A one-dimensional cluster A₄B₂ with contact forces

The real line holds four bosons A of mass 3 and two bosons B of mass 5. H = Σpᵢ²/2mᵢ + Σgᵢⱼδ(xᵢ − xⱼ) over 15 pairs (ħ = 1), where g(AA) = −2, g(AB) = −2 and g(BB) = 1. Is A₄B₂ stable, and where is the bottom E of its spectrum?

Decimal bounds, including those on the margin of stability, are rounded outwards (lower ones down, upper ones up). Percentages come from the printed bounds.

A pair of reduced mass μ has the cusp exp(−κ|x|), with κ = −μg: κ(AA) = 2 × 3/2 = 3, κ(AB) = 2 × 15/8 = 15/4 and κ(BB) = −1 × 5/2 = −5/2. So A₂ is bound at −½ × 3 × 2 = −3 and AB is bound at −½ × 15/4 × 2 = −15/4.

Hall–Post: the internal kinetic energy is the sum of the pairs' relative ones with weights (mᵢ + mⱼ)/22, and each weight divides that pair's energy. Dropping the BB repulsion leaves E ≥ −6 × 3/(3/11) − 8 × (15/4)/(4/11) = −297/2 = −148.5000.

Barta: E is at least the least Hψ/ψ of any positive ψ. The product ψ of the 15 cusps cancels every δ, and decays in each gap at the rate a = Σκ of the pairs spanning it. With vᵢ = −∂ᵢ ln ψ/mᵢ, the nine orderings up to reflection have
ordering | a | v | Hψ/ψ = −Σ½mv² | probability, rounded to sum to 1
AAAABB | 33/2, 27, 63/2, 30, 25/2 | −11/2, −7/2, −3/2, 1/2, 7/2, 5/2 | −455/4 | 0.0852
AAABAB | 33/2, 27, 63/2, 43/2, 25/2 | −11/2, −7/2, −3/2, 2, 3, 5/2 | −425/4 | 0.1188
AAABBA | 33/2, 27, 63/2, 43/2, 33/2 | −11/2, −7/2, −3/2, 2, 1, 11/2 | −125 | 0.0900
AABAAB | 33/2, 27, 49/2, 43/2, 25/2 | −11/2, −7/2, 1/2, 1, 3, 5/2 | −95 | 0.1528
AABABA | 33/2, 27, 49/2, 43/2, 33/2 | −11/2, −7/2, 1/2, 1, 1, 11/2 | −455/4 | 0.1158
AABBAA | 33/2, 27, 49/2, 27, 33/2 | −11/2, −7/2, 1/2, −1/2, 7/2, 11/2 | −515/4 | 0.0461
ABAAAB | 33/2, 43/2, 49/2, 43/2, 25/2 | −11/2, −1, −1, 1, 3, 5/2 | −80 | 0.1919
ABAABA | 33/2, 43/2, 49/2, 43/2, 33/2 | −11/2, −1, −1, 1, 1, 11/2 | −395/4 | 0.0727
BAAAAB | 25/2, 43/2, 49/2, 43/2, 25/2 | −5/2, −3, −1, 1, 3, 5/2 | −245/4 | 0.1267
The least value, in AABBAA, proves E ≥ −515/4 = −128.7500. The probabilities go as 1/Πa, halved for AABBAA, ABAABA and BAAAAB with no separate mirror image, and averaging with their unrounded values gives E ≤ −97.4810.

The v need not be a gradient. Squaring ∂ᵢ + mᵢvᵢ proves E ≥ −max Σ½mv² whenever the separation speeds of two neighbours, before and after their exchange, add up to at least −2g: 4 for AA, 4 for AB and −2 for BB. The optimum rounds to this, with v reversed and negated in mirror images.
ordering | v | Σ½mv²
AAAABB | −5.3, −3.3, −1.3, 0.7, 3.26, 2.26 | 101.078
AAABAB | −5.35, −3.35, −1.35, 1.36, 2.8, 2.99 | 101.2355
AAABBA | −5.15, −3.15, −1.15, 1.91, 0.91, 4.72 | 101.25935
AABAAB | −5.33, −3.33, −0.39, 0.9, 2.9, 3.32 | 101.01295
AABABA | −5.2, −3.2, −0.01, 0.93, 1.47, 5.05 | 100.8736
AABBAA | −4.96, −2.96, 0.5, −0.5, 2.96, 4.96 | 101.3396
ABAAAB | −5.33, −2.1, −1.04, 0.96, 2.96, 3.55 | 101.2918
ABAABA | −5.22, −1.81, −1, 1, 1.81, 5.22 | 101.1257
BAAAAB | −3.77, −3, −1, 1, 3, 3.77 | 101.0645
In AABABA, for instance, AA has 2 × 2 = 4, AB has 3.19 + 0.81 = 4 with ABAABA, BA has 0.94 + 3.06 = 4 with AAABBA, AB has 0.54 + 3.46 = 4 with AABBAA and BA has 3.58 + 0.42 = 4 with AABAAB. Hence E ≥ −101.3396.

For an upper bound, let the rate in a gap depend freely on the two groups that it separates: a = 15.8 for A–A₃B₂, 15.4 for B–A₄B, 26 for A₂–A₂B₂, 23.7 for AB–A₃B, 29.8 for B₂–A₄, 30.7 for A₃–AB₂ and 26.5 for A₂B–A₂B.
ordering | probability, rounded to sum to 1 | v | Σ½mv² | contacts Σga
AAAABB | 0.0980 | −79/15, −3.4, −47/30, 0.3, 2.88, 3.08 | 107.2 | −31.6 − 52 − 61.4 − 59.6 + 15.4 = −189.2
AAABAB | 0.1232 | −79/15, −3.4, −47/30, 1.4, 83/30, 3.08 | 102.7 | −31.6 − 52 − 61.4 − 47.4 − 30.8 = −223.2
AAABBA | 0.1201 | −79/15, −3.4, −47/30, 1.4, 1.58, 79/15 | 115.4 | −31.6 − 52 − 61.4 + 23.7 − 31.6 = −152.9
AABAAB | 0.1428 | −79/15, −3.4, −0.1, 14/15, 83/30, 3.08 | 95.48 | −31.6 − 52 − 53 − 47.4 − 30.8 = −214.8
AABABA | 0.1392 | −79/15, −3.4, −0.1, 14/15, 1.58, 79/15 | 108.1 | −31.6 − 52 − 53 − 47.4 − 31.6 = −215.6
AABBAA | 0.0634 | −79/15, −3.4, −0.1, 0.1, 3.4, 79/15 | 117.9 | −31.6 − 52 + 26.5 − 52 − 31.6 = −140.7
ABAAAB | 0.1566 | −79/15, −1.58, −14/15, 14/15, 83/30, 3.08 | 85.66 | −31.6 − 47.4 − 53 − 47.4 − 30.8 = −210.2
ABAABA | 0.0763 | −79/15, −1.58, −14/15, 14/15, 1.58, 79/15 | 98.31 | −31.6 − 47.4 − 53 − 47.4 − 31.6 = −211
BAAAAB | 0.0804 | −3.08, −83/30, −14/15, 14/15, 83/30, 3.08 | 73.01 | −30.8 − 47.4 − 53 − 47.4 − 30.8 = −209.4
The unrounded entries give E ≤ −99.8893, and sums of 3, 8 and 24 such functions, which lack in–out correlation between identical particles, give −100.2417, −100.3291 and −100.3715 (1.3 s).

Against E ≤ −100.3715, relative gaps are 48% for Hall–Post, 28% for Barta and 0.76% for the unrounded v, whose bound is −101.1333 (30 ms). Dropping the BB repulsion lowers that to −107.083. Uncertified, the optimum's multipliers (and the trial state) give probability 0.136 (0.148) to ABAAAB, 0.151 (0.144) to AABABA and 0.138 (0.143) to AABAAB, the trial state's three likeliest orderings, while ⟨δ⟩ is 7.23 (7.18) for AA, 7.55 (7.52) for AB and 5.26 (5.73) for BB.

The same bound on the fragments gives thresholds of at least −65.9756 for B + A₄B, at least −54.5898 for A + A₃B₂, at least −37.4901 for AB + A₃B, −30 for B₂ + A₄, at least −27.9958 for A₂B + A₂B, at least −27.2315 for A₂ + A₂B₂ and at least −19.3069 for A₃ + AB₂. So A₄B₂ is stable, by at least 34.3959, or about 34% of |E|.